Density-matrix bounds for CH₃PH₂⁺ as the C–P bond stretches, (7e, 7o)

The model geometry is Cs, with these bond lengths in Å: C–P 1.79; C–H1, C–H3 1.10; C–H2 1.10; P–H4, P–H5 1.41. Angles: H2–C–P 109°, H1–C–P 110°, H4–P–C 115°. Dihedrals: H2–C–P–H4 −64°, H1–C–P–H4 55°, H3–C–P–H4 177°. From there C–P is set to r = 1.5, 1.79, 2.1, 2.6, 3, 3.6 and 4.5 Å, the pieces moving rigidly. At each point H is the Coulomb Hamiltonian of 7 electrons in the 7 natural orbitals of a ²A′ CASSCF/cc-pVDZ solution, with 9 inner orbitals (7 a′, 2 a″) kept full. This finite model is defined by its integrals in double precision, and its lower bounds say nothing about the continuum.

Orbitals at 1.79 Å (Cs labels; main atomic weights):
1 (a′): σ(C–P, P–H); P 3s 58%, H4/H5 1s 17%
2 (a′): σ(C–P); P 3p 45%, C 2p 25%
3 (a″): σ(P–H); H4/H5 1s 49%, P 3p 47%
4 (a′): on P; P 3p 83%, P 3s 9%
5 (a′): σ*(C–P, P–H); H4/H5 1s 45%, P 3s 27%
6 (a″): σ*(P–H); H4/H5 1s 48%, P 3p 48%
7 (a′): σ*(C–P); P 3p 49%, C 2p 26%

E(r) is H's lowest doublet eigenvalue, in millihartree (mEh) from −381.219 hartree. The correlation energy will mean its depth below Φ, the high-spin determinant of these orbitals with most weight in that state. How do the lower bounds hold up along this path, and what do they prove about its shape?

Energy bounds are rounded outwards (lower ones down, upper ones up). The gaps and percentages that follow come from the printed numbers.

⟨H⟩ is linear in the one- and two-electron density matrices (the moments), so its minimum under conditions that every state obeys is a lower bound, here certified in interval arithmetic. The minimizing moments are called the optimum. With annihilators a, occupations n = a†a and their total N, ⟨B†B⟩ ≥ 0 for any linear combination B of monomials aa (D), a†a† (Q) or a†a (G). For aaa (T1) or a†aa (T2), the three-electron terms cancel in ⟨B†B + BB†⟩ ≥ 0. With S_z = S = 1/2, the sum rules are ⟨X(N↑ − 4)⟩ = ⟨X(N↓ − 3)⟩ = ⟨XS₊⟩ = 0 for X = 1 or a†a.

Full CI gives the trial state Ψ (²A′), which is numerically exact, so the gaps below are the lower bounds' own slack.
r | natural occupations | weight of Φ | correlation energy | E ≤
1.5 Å | 1.99 1.98 1.97 1.00 0.02 0.02 0.01 | 0.97 | 41.3 | 23.264
1.79 Å | 1.99 1.98 1.97 1.00 0.03 0.02 0.02 | 0.97 | 46.7 | −46.655
2.1 Å | 1.98 1.97 1.96 1.00 0.04 0.02 0.02 | 0.95 | 53.2 | −32.015
2.6 Å | 1.98 1.97 1.91 1.00 0.09 0.03 0.02 | 0.93 | 62.7 | 18.930
3 Å | 1.98 1.97 1.87 0.99 0.14 0.03 0.02 | 0.90 | 70.5 | 52.895
3.6 Å | 1.98 1.97 1.91 1.00 0.08 0.03 0.02 | 0.93 | 57.5 | 81.265
4.5 Å | 1.98 1.97 1.91 1.00 0.08 0.03 0.02 | 0.94 | 57.1 | 85.235

Lower bounds, with each gap as a share of the correlation energy:
r | DQ | DQG | DQG+T1 | DQG+T1+T2
1.5 Å | −20.7 (106%) | 15.57 (19%) | 22.143 (2.7%) | 23.221 (0.10%)
1.79 Å | −100.2 (115%) | −55.89 (20%) | −48.077 (3.0%) | −46.718 (0.13%)
2.1 Å | −97.4 (123%) | −42.81 (20%) | −33.848 (3.4%) | −32.111 (0.18%)
2.6 Å | −59.2 (125%) | 6.43 (20%) | 16.42 (4.0%) | 18.771 (0.25%)
3 Å | −33.8 (123%) | 39.35 (19%) | 49.83 (4.3%) | 52.680 (0.30%)
3.6 Å | −0.9 (143%) | 73.47 (14%) | 79.362 (3.3%) | 81.196 (0.12%)
4.5 Å | 6.4 (138%) | 78.71 (11%) | 83.727 (2.6%) | 85.201 (0.060%)
mean seconds | 0.7 | 1.1 | 2.2 | 14

Next is the DQG optimum, uncertified. An eigenvalue is the least value of a condition's mean square over B with coefficients of norm 1 (– if above −10⁻⁵).
r | DQG gap | largest difference from Ψ's occupations | T1 eigenvalue | T2 eigenvalue | gap closed by T1
1.5 Å | 7.694 | 0.0042 | −0.0053 | −0.0078 | 85%
1.79 Å | 9.235 | 0.0064 | −0.0070 | −0.011 | 85%
2.1 Å | 10.795 | 0.0079 | −0.0092 | −0.015 | 83%
2.6 Å | 12.50 | 0.010 | −0.012 | −0.018 | 80%
3 Å | 13.545 | 0.015 | −0.013 | −0.020 | 77%
3.6 Å | 7.795 | 0.025 | −0.0091 | −0.012 | 76%
4.5 Å | 6.525 | 0.020 | −0.0082 | −0.011 | 77%

At 1.79 Å, Ψ has the leading weights |2221000⟩ 0.966, |2111110⟩ 0.0041, |2201020⟩ 0.0036 (digits are occupations of that point's natural orbitals, in order). The DQG optimum violates T1, for example on orbitals 1 [σ(C–P, P–H)], 3 [σ(P–H)], 4 [on P], 5 [σ*(C–P, P–H)] and 6 [σ*(P–H)]. Take B₁ = a₄↑a₃↑a₁↓, B₂ = a₅↓a₅↑a₃↑ and B₃ = a₆↓a₆↑a₃↑ (braces are anticommutators).
rounded mean of | Ψ | DQG
{B₁†, B₁} = n₁↓n₃↑n₄↑ + (1−n₁↓)(1−n₃↑)(1−n₄↑) = 1 − n₁↓ − n₃↑ − n₄↑ + n₁↓n₃↑ + n₁↓n₄↑ + n₃↑n₄↑ | 0.9790 | 0.9818
{B₂†, B₂} = n₃↑n₅↑n₅↓ + (1−n₃↑)(1−n₅↑)(1−n₅↓) | 0.0085 | 0.0065
{B₃†, B₃} = n₃↑n₆↑n₆↓ + (1−n₃↑)(1−n₆↑)(1−n₆↓) | 0.0053 | 0.0029
{B₁†, B₂} = −[n₃↑ + (1−n₃↑)]a†₁↓a†₄↑a₅↓a₅↑ = −a†₁↓a†₄↑a₅↓a₅↑ | 0.0225 | 0.0405
{B₁†, B₃} = −[n₃↑ + (1−n₃↑)]a†₁↓a†₄↑a₆↓a₆↑ = −a†₁↓a†₄↑a₆↓a₆↑ | −0.0038 | −0.0246
{B₂†, B₃} = [n₃↑ + (1−n₃↑)]a†₅↑a†₅↓a₆↓a₆↑ = a†₅↑a†₅↓a₆↓a₆↑ | 0.0048 | 0.0046
For B = B₁ − 9B₂ + 11B₃, the last column gives ⟨B†B + BB†⟩ = 0.9818 + 81×0.0065 + 121×0.0029 − 18×0.0405 − 22×0.0246 − 198×0.0046 = −0.3218, against 0.8698 in Ψ. Alone, this 3×3 block gives E ≥ −55.80, closing 1.0% of the gap.

That optimum also violates T2, for example on orbitals 1 [σ(C–P, P–H)], 2 [σ(C–P)], 5 [σ*(C–P, P–H)] and 7 [σ*(C–P)]. Take B₁ = a†₂↑a₇↓a₁↓ and B₂ = a†₁↑a₅↓a₁↓.
rounded mean of | Ψ | DQG
{B₁†, B₁} = n₁↓(1−n₂↑)n₇↓ + (1−n₁↓)n₂↑(1−n₇↓) = n₂↑ − n₁↓n₂↑ + n₁↓n₇↓ − n₂↑n₇↓ | 0.0083 | 0.0073
{B₂†, B₂} = (1−n₁↑)n₁↓n₅↓ + n₁↑(1−n₁↓)(1−n₅↓) | 0.0041 | 0.0004
{B₁†, B₂} = −[n₁↓ + (1−n₁↓)]a†₁↑a†₇↓a₅↓a₂↑ = −a†₁↑a†₇↓a₅↓a₂↑ | 0.0025 | 0.0028
In the last column the cross term's size exceeds the Cauchy–Schwarz limit √(0.0073×0.0004) = 0.0017. For B = B₁ − 2B₂, ⟨B†B + BB†⟩ = 0.0073 + 4×0.0004 − 4×0.0028 = −0.0023, against 0.0147 in Ψ. Alone, this 2×2 block gains next to nothing.

At 3 Å, where the DQG gap is largest in mEh, Ψ has the leading weights |2221000⟩ 0.901, |2201200⟩ 0.045, |2210200⟩ 0.016. The DQG optimum violates T1, for example on orbitals 1, 2 [σ(P–H)], 3 [σ(C–P)] and 6, 7 [σ*(P–H)]. Take B₁ = a₇↑a₃↑a₁↑ and B₂ = a₆↑a₂↑a₁↑.
rounded mean of | Ψ | DQG
{B₁†, B₁} = n₁↑n₃↑n₇↑ + (1−n₁↑)(1−n₃↑)(1−n₇↑) = 1 − n₁↑ − n₃↑ − n₇↑ + n₁↑n₃↑ + n₁↑n₇↑ + n₃↑n₇↑ | 0.0081 | 0.0051
{B₂†, B₂} = n₁↑n₂↑n₆↑ + (1−n₁↑)(1−n₂↑)(1−n₆↑) | 0.0035 | 0.0005
{B₁†, B₂} = [n₁↑ + (1−n₁↑)]a†₃↑a†₇↑a₆↑a₂↑ = a†₃↑a†₇↑a₆↑a₂↑ | −0.0034 | −0.0051
In the last column the cross term's size exceeds the Cauchy–Schwarz limit √(0.0051×0.0005) = 0.0016. For B = B₁ + B₂, ⟨B†B + BB†⟩ = 0.0051 + 0.0005 − 2×0.0051 = −0.0046, against 0.0048 in Ψ. Alone, this 2×2 block gives E ≥ 39.45, closing 0.7% of the gap.

That optimum also violates T2, for example on orbitals 1, 2 [σ(P–H)] and 6 [σ*(P–H)]. Take B₁ = a†₆↑a₂↓a₁↓ and B₂ = a†₂↑a₆↓a₁↓.
rounded mean of | Ψ | DQG
{B₁†, B₁} = n₁↓n₂↓(1−n₆↑) + (1−n₁↓)(1−n₂↓)n₆↑ = n₆↑ + n₁↓n₂↓ − n₁↓n₆↑ − n₂↓n₆↑ | 0.9732 | 0.9845
{B₂†, B₂} = n₁↓(1−n₂↑)n₆↓ + (1−n₁↓)n₂↑(1−n₆↓) | 0.0074 | 0.0031
{B₁†, B₂} = −[n₁↓ + (1−n₁↓)]a†₂↑a†₂↓a₆↓a₆↑ = −a†₂↑a†₂↓a₆↓a₆↑ | 0.0582 | 0.0715
In the last column the cross term's size exceeds the Cauchy–Schwarz limit √(0.9845×0.0031) = 0.0552. For B = B₁ − 10B₂, ⟨B†B + BB†⟩ = 0.9845 + 100×0.0031 − 20×0.0715 = −0.1355, against 0.5492 in Ψ. Alone, this 2×2 block gives E ≥ 39.38, closing 0.2% of the gap.

At 4.5 Å, Ψ has the leading weights |2221000⟩ 0.935, |2201200⟩ 0.039, |1121011⟩ 0.0057. The DQG optimum violates T1, for example on orbitals 3 [on P], 5 [P 3p] and 7 [σ*(P–H)]. Take B₁ = a₇↓a₇↑a₅↑ and B₂ = a₅↑a₃↓a₃↑.
rounded mean of | Ψ | DQG
{B₁†, B₁} = n₅↑n₇↑n₇↓ + (1−n₅↑)(1−n₇↑)(1−n₇↓) = 1 − n₅↑ − n₇↑ − n₇↓ + n₅↑n₇↑ + n₅↑n₇↓ + n₇↑n₇↓ | 0.9431 | 0.9400
{B₂†, B₂} = n₃↑n₃↓n₅↑ + (1−n₃↑)(1−n₃↓)(1−n₅↑) | 0.0026 | 0.0025
{B₁†, B₂} = [n₅↑ + (1−n₅↑)]a†₇↑a†₇↓a₃↓a₃↑ = a†₇↑a†₇↓a₃↓a₃↑ | −0.0464 | −0.0725
In the last column the cross term's size exceeds the Cauchy–Schwarz limit √(0.9400×0.0025) = 0.0485. For B = B₁ + 9B₂, ⟨B†B + BB†⟩ = 0.9400 + 81×0.0025 − 18×0.0725 = −0.1625, against 0.3185 in Ψ. Alone, this 2×2 block, the better of two tried, gives E ≥ 78.76, closing 0.8% of the gap.

One point's lower bound and another's upper bound enclose E(4.5 Å) − E(1.79 Å), which the trial energies put at 131.89.
conditions | at least | at most | width over that
DQG | 78.71 − (−46.655) = 125.365 | 85.235 − (−55.89) = 141.125 | 12%
DQG+T1 | 83.727 − (−46.655) = 130.382 | 85.235 − (−48.077) = 133.312 | 2.2%
DQG+T1+T2 | 85.201 − (−46.655) = 131.856 | 85.235 − (−46.718) = 131.953 | 0.074%
DQG proves that 1.79 Å is the lowest of these points in this orbital space, whereas DQ cannot rule out 2.1 Å or 2.6 Å.